The order of the levels of an ion with a frozen exponential core

In the continuum in three dimensions, H = −½∇² + V(r) in atomic units, with V(r) = −2/r − 2(1/r + 3)e^(−6r). A level's label starts with its number of radial nodes plus ℓ + 1. In what order do the lowest levels come, and how short a proof does each step have?

Bounds are rounded outwards (lower ones down, upper ones up), and each staircase's heights away from the curve that it bounds, sometimes with an extra margin. Gaps between levels come from the printed numbers.

At a fixed energy ε, w = √r times the radial function obeys w″ = Qw in the variable ln r, with Q = (ℓ + ½)² + 2r²(V − ε). By Sturm's theorem its zeros count the sector's levels below ε, and raising Q can only remove zeros. So a staircase above Q can prove that one level is below ε, and a staircase below Q that the next is above. The table lists consecutive levels from a validated integration, with the running number of states, not counting spin. It then gives the gap to the next level, between the middles of their intervals and relative to the lower one's binding energy, a separating ε, and the fewest steps found for the two staircases, with at most 60 each and round radii.

level | E between | states | gap | ε | steps
1s | −3.866 and −3.865 | 1 | 83% | −1.6 | 5 + 4
2s | −0.6432 and −0.6431 | 2 | 20% | −0.55 | 22 + 15
2p | −0.5115 and −0.5114 | 5 | 49% | −0.4 | 7 + 7
3s | −0.2612 and −0.2611 | 6 | 13% | −0.24 | 42 + 29
3p | −0.22601 and −0.22600 | 9 | 1.7% | – | none found
3d | −0.22228 and −0.22227 | 14 | 37% | −0.2 | 10 + 9
4s | −0.1409 and −0.1408 | 15 | 10% | – | none found
4p | −0.12665 and −0.12664 | 18 | 1.3% | – | none found
4d | −0.12504 and −0.12503 | 23 | – | – | –

Three of these pairs of staircases are written out below. On a step of height ±k², let a be k times its length in ln r. Then y = w′/w becomes k(y + k tanh a)/(k + y tanh a) for +k², and k(y − k tan a)/(k + y tan a) for −k². A finite first step starts w at y = k, and the last step adds a zero if it's entered with y < −k. A wall is an infinitely high step, which starts w at zero or ends the count. Each row gives the radius where a step ends, its height (proved in interval arithmetic), a, the new y and the zeros so far. The proof itself uses unrounded a and y.

For 2s < −0.55, Q = 0.25 − 4r + 1.1r² + (−4r − 12r²)e^(−6r), and a staircase above Q must give at least two zeros:
r | height | a | y | zeros
0.0155 | 0.26 | – | 0.5099 | 0
0.036 | 0.13 | 0.3038 | 0.4349 | 0
0.055 | −0.02 | 0.05994 | 0.3600 | 0
0.077 | −0.15 | 0.1303 | 0.2756 | 0
0.105 | −0.29 | 0.1670 | 0.1702 | 0
0.14 | −0.45 | 0.1930 | 0.03723 | 0
0.18 | −0.63 | 0.1995 | −0.1221 | 0
0.23 | −0.81 | 0.2206 | −0.3341 | 0
0.29 | −1 | 0.2318 | −0.6189 | 0
0.38 | −1.19 | 0.2949 | −1.148 | 0
0.92 | −1.44 | 1.061 | 4.631 | 1
1.2 | −2.55 | 0.4243 | 1.693 | 1
1.45 | −2.98 | 0.3267 | 0.8314 | 1
2.2 | −3.22 | 0.7481 | −0.5831 | 1
2.5 | −2.87 | 0.2166 | −1.034 | 1
2.85 | −2.21 | 0.1948 | −1.539 | 1
3.2 | −1.28 | 0.1310 | −2.056 | 1
3.6 | 0.11 | 0.03906 | −2.696 | 1
4.2 | 2.86 | 0.2607 | −3.816 | 1
5.2 | 9.2 | 0.6478 | −7.379 | 1
8 | 38.66 | 2.678 | 6.944 | 2
∞ | wall | – | – | 2

For 2p > −0.55, Q = 2.25 − 4r + 1.1r² + (−4r − 12r²)e^(−6r), and a staircase below Q must give no zeros:
r | height | a | y | zeros
0.255 | 0.91 | – | 0.9539 | 0
0.41 | 0.48 | 0.3290 | 0.8168 | 0
0.56 | 0.14 | 0.1167 | 0.6863 | 0
0.7 | −0.15 | 0.08642 | 0.5658 | 0
0.85 | −0.43 | 0.1273 | 0.4340 | 0
1 | −0.69 | 0.1350 | 0.2999 | 0
1.15 | −0.92 | 0.1341 | 0.1636 | 0
1.35 | −1.16 | 0.1727 | −0.02363 | 0
2.45 | −1.39 | 0.7027 | −1.040 | 0
2.8 | −0.95 | 0.1302 | −1.357 | 0
3.2 | −0.33 | 0.07671 | −1.712 | 0
3.7 | 0.71 | 0.1223 | −2.137 | 0
4.4 | 2.5 | 0.2740 | −2.685 | 0
5.5 | 5.94 | 0.5438 | −3.254 | 0
∞ | 13.52 | – | k ≈ 3.677 | 0

For 2p < −0.4, Q = 2.25 − 4r + 0.8r² + (−4r − 12r²)e^(−6r), and a staircase above Q must give at least one zero:
r | height | a | y | zeros
0.53 | 2.26 | – | 1.503 | 0
1.05 | 0.13 | 0.2465 | 0.7923 | 0
1.6 | −1.09 | 0.4398 | 0.2219 | 0
3.4 | −2.1 | 1.092 | −1.986 | 0
4.6 | 0.78 | 0.2670 | −4.245 | 0
6.9 | 12.74 | 1.447 | 16.26 | 1
∞ | wall | – | – | 1

For 3s > −0.4, Q = 0.25 − 4r + 0.8r² + (−4r − 12r²)e^(−6r), and a staircase below Q must give at most two zeros:
r | height | a | y | zeros
0.026 | 0.05 | – | 0.2236 | 0
0.083 | −0.33 | 0.6668 | −0.1749 | 0
0.205 | −0.93 | 0.8719 | −1.687 | 0
1 | −2.99 | 2.740 | −0.6739 | 1
4.4 | −4.76 | 3.232 | −0.8981 | 2
6.1 | −1.87 | 0.4467 | −2.266 | 2
∞ | 5.61 | – | k ≈ 2.369 | 2

For 3d < −0.2, Q = 6.25 − 4r + 0.4r² + (−4r − 12r²)e^(−6r), and a staircase above Q must give at least one zero:
r | height | a | y | zeros
1.3 | 6.26 | – | 2.502 | 0
2 | 1.72 | 0.5650 | 1.606 | 0
2.6 | −0.15 | 0.1016 | 1.101 | 0
3.2 | −1.44 | 0.2492 | 0.6449 | 0
3.8 | −2.45 | 0.2690 | 0.1917 | 0
6.2 | −3.17 | 0.8716 | −1.707 | 0
7.5 | −1.24 | 0.2120 | −2.905 | 0
9.3 | 3.65 | 0.4110 | −5.297 | 0
13 | 21.86 | 1.566 | 26.46 | 1
∞ | wall | – | – | 1

For 4s > −0.2, Q = 0.25 − 4r + 0.4r² + (−4r − 12r²)e^(−6r), and a staircase below Q must give at most three zeros:
r | height | a | y | zeros
0.0205 | 0.09 | – | 0.3000 | 0
0.062 | −0.2 | 0.4949 | 0.04304 | 0
0.125 | −0.57 | 0.5294 | −0.3858 | 0
0.255 | −1.14 | 0.7612 | −2.140 | 0
0.95 | −3.24 | 2.367 | −0.1755 | 1
1.5 | −4.86 | 1.007 | −4.189 | 1
8.6 | −9.76 | 5.456 | −0.3212 | 3
11 | −4.57 | 0.5262 | −1.712 | 3
∞ | 4.64 | – | k ≈ 2.154 | 3